Exactly solvable pieces for the SU(4) Heisenberg model on the square lattice with third-neighbour bonds, J = (1, 1/4)

SU(4) spins, each with four colours, sit on the infinite square lattice with third-neighbour bonds. Its 2D cell has one site (A), and A(1,0) is A shifted by (1,0) cells. Each cell's four bonds form two symmetry classes:
class 1, J₁ = 1: A–A(1,0), A–A(0,1) (first neighbours, making a connected net)
class 2, J₂ = 1/4: A–A(2,0), A–A(0,2) (third neighbours, making separate nets)
H = Σ J Pᵢⱼ counts each bond once, and Pᵢⱼ swaps two sites' colours. Bound the ground-state energy per site, e.

Decimal bounds are rounded outwards (lower ones down, upper ones up). Gaps and percentages come from the printed numbers.

Let pₖ be the mean of ⟨P⟩ over class k. The classes have 2 and 2 bonds per site, so e = 2p₁ + (1/2)p₂. An operator inequality on a small piece, averaged over its symmetry copies, constrains p₁ and p₂ in any state. Minimizing e under such constraints gives a lower bound. A piece's sites are numbered as listed. The sum C of all swaps within a set equals Σ (column − row) over the boxes of its Young diagram, which has at most four rows, and subsets' diagrams combine by the Littlewood–Richardson rule. Diagrams are given by row lengths, in the order of the C terms.

Single bonds allow −1 ≤ p₁, p₂ ≤ 1, so e ≥ −5/2, with the optimum p = (−1, −1).

Stars.
(a) On the four-arm star {A, A(1,0), A(−1,0), A(0,1), A(0,−1)}, P₁₂+P₁₃+P₁₄+P₁₅ = C(1…5) − C(2…5) has minimum −3, at [2,1³] [2,1,1] (C = −5, −2), and next −2, for example at [2,2,1] [2,2] (C = −2, 0). Its four bonds of class 1 give 4p₁ ≥ −3, which the last optimum's −4 violates.
(b) On the eight-arm star {A, A(1,0), A(−1,0), A(0,1), A(0,−1), A(2,0), A(−2,0), A(0,2), A(0,−2)}, P₁₂+P₁₃+P₁₄+P₁₅+P₁₆+P₁₇+P₁₈+P₁₉ = C(1…9) − C(2…9) has minimum −3, at [3,3,2,1] [3,3,2] (C = −3, 0), [4,2,2,1] [4,2,2] (C = −1, 2), [4,3,1,1] [4,3,1] (C = 1, 4) and others, and next −2. Its bonds 1–2, 1–3, 1–4, 1–5 (class 1) and 1–6, 1–7, 1–8, 1–9 (class 2) give 4p₁ + 4p₂ ≥ −3, which the last optimum's −8 violates.
By (a) and (b), e = (3/8)(4p₁) + (1/8)(4p₁ + 4p₂) ≥ −9/8 − 3/8 = −3/2, now at p = (−3/4, 0).

Simplices gain nothing, as p = (−3/4, 0) still satisfies the one inequality kept for these pieces: 2p₁ + p₂ ≥ −3, from equal weights on the triangle {A, A(1,0), A(−1,0)}.

Complete multipartite pieces gain nothing, as p = (−3/4, 0) still satisfies all 3 inequalities kept for these pieces, which aren't listed here.

Pieces with weighted inner bonds gain nothing, as p = (−3/4, 0) still satisfies all 22 inequalities kept for these pieces, which aren't listed here.

Trial states give upper bounds.
A group of n sites, antisymmetrized in n colours, has P = −1 inside. Between groups of n and m sites with s colours in common, ⟨P⟩ = s/(nm).
Colour {A, A(0,−1)} with 1,2 and {A(0,1), A(0,2)} with 3,4, and repeat by (2,0) and (1,−2). Then p₁ = (2 × (−1) + 6 × 0)/8 = −1/4 and p₂ = (4 × 0 + 4 × 1/2)/8 = 1/4, so e ≤ −3/8 = −0.375.
Colour {A, A(1,0), A(0,1), A(1,1)} with 1,2,3,4, and repeat by (2,0) and (0,2). Then p₁ = (4 × (−1) + 4 × 1/4)/8 = −3/8 and p₂ = 1/4, so e ≤ −5/8 = −0.625.
Random colours have e = 5/8, and the second state gains 5/4 on that.

Each row keeps the pieces above it, except in the last column. Gaps run from the exact fractions above to the −5/8 of the second state, relative to that gain.
pieces added | inequalities kept for these pieces (the strongest for each left side) | e ≥ | gap | e ≥ from these and single bonds
single bonds | 4 | −2.5000 | 150% | −2.5000
stars | 7 | −1.5000 | 70% | −1.5000
simplices | 1 | −1.5000 | 70% | −2.5000
complete multipartite pieces | 3 | −1.5000 | 70% | −2.5000
pieces with weighted inner bonds | 22 | −1.5000 | 70% | −2.5000
Of the inequalities kept in all rows together, 30 aren't printed above, as no bound in the table needs them.

So −1.5000 ≤ e ≤ −0.6250. The second state leaves slack 3/2 in (a) and 5/2 in (b). Multiplied by 3/8 and 1/8, that is 64% and 36% of the gap of 7/8. With e ≤ −5/8, single bonds and the lettered inequalities force −0.750 ≤ p₁ ≤ −0.166; p₂ ≥ −0.584. Separable pairs have p₁ ≥ 0, so there are entangled bonds in class 1.

With unweighted pieces alone, the bound depends on the number of colours as follows:
colours | inequalities that decide | e ≥
2 | 4p₁ ≥ −1 (four-arm star); 2p₁ + p₂ ≥ 0 (triangle) | −1/4
3 | 4p₁ ≥ −2 (four-arm star); 4p₁ + 4p₂ ≥ −2 (eight-arm star) | −1
4 | 4p₁ ≥ −3 (four-arm star); 4p₁ + 4p₂ ≥ −3 (eight-arm star) | −3/2
5 | p₁ ≥ −1 (bond); 4p₁ + 4p₂ ≥ −4 (eight-arm star) | −2
6 | p₁ ≥ −1 (bond); 4p₁ + 4p₂ ≥ −5 (eight-arm star) | −17/8
8 | p₁ ≥ −1 (bond); 4p₁ + 4p₂ ≥ −7 (eight-arm star) | −19/8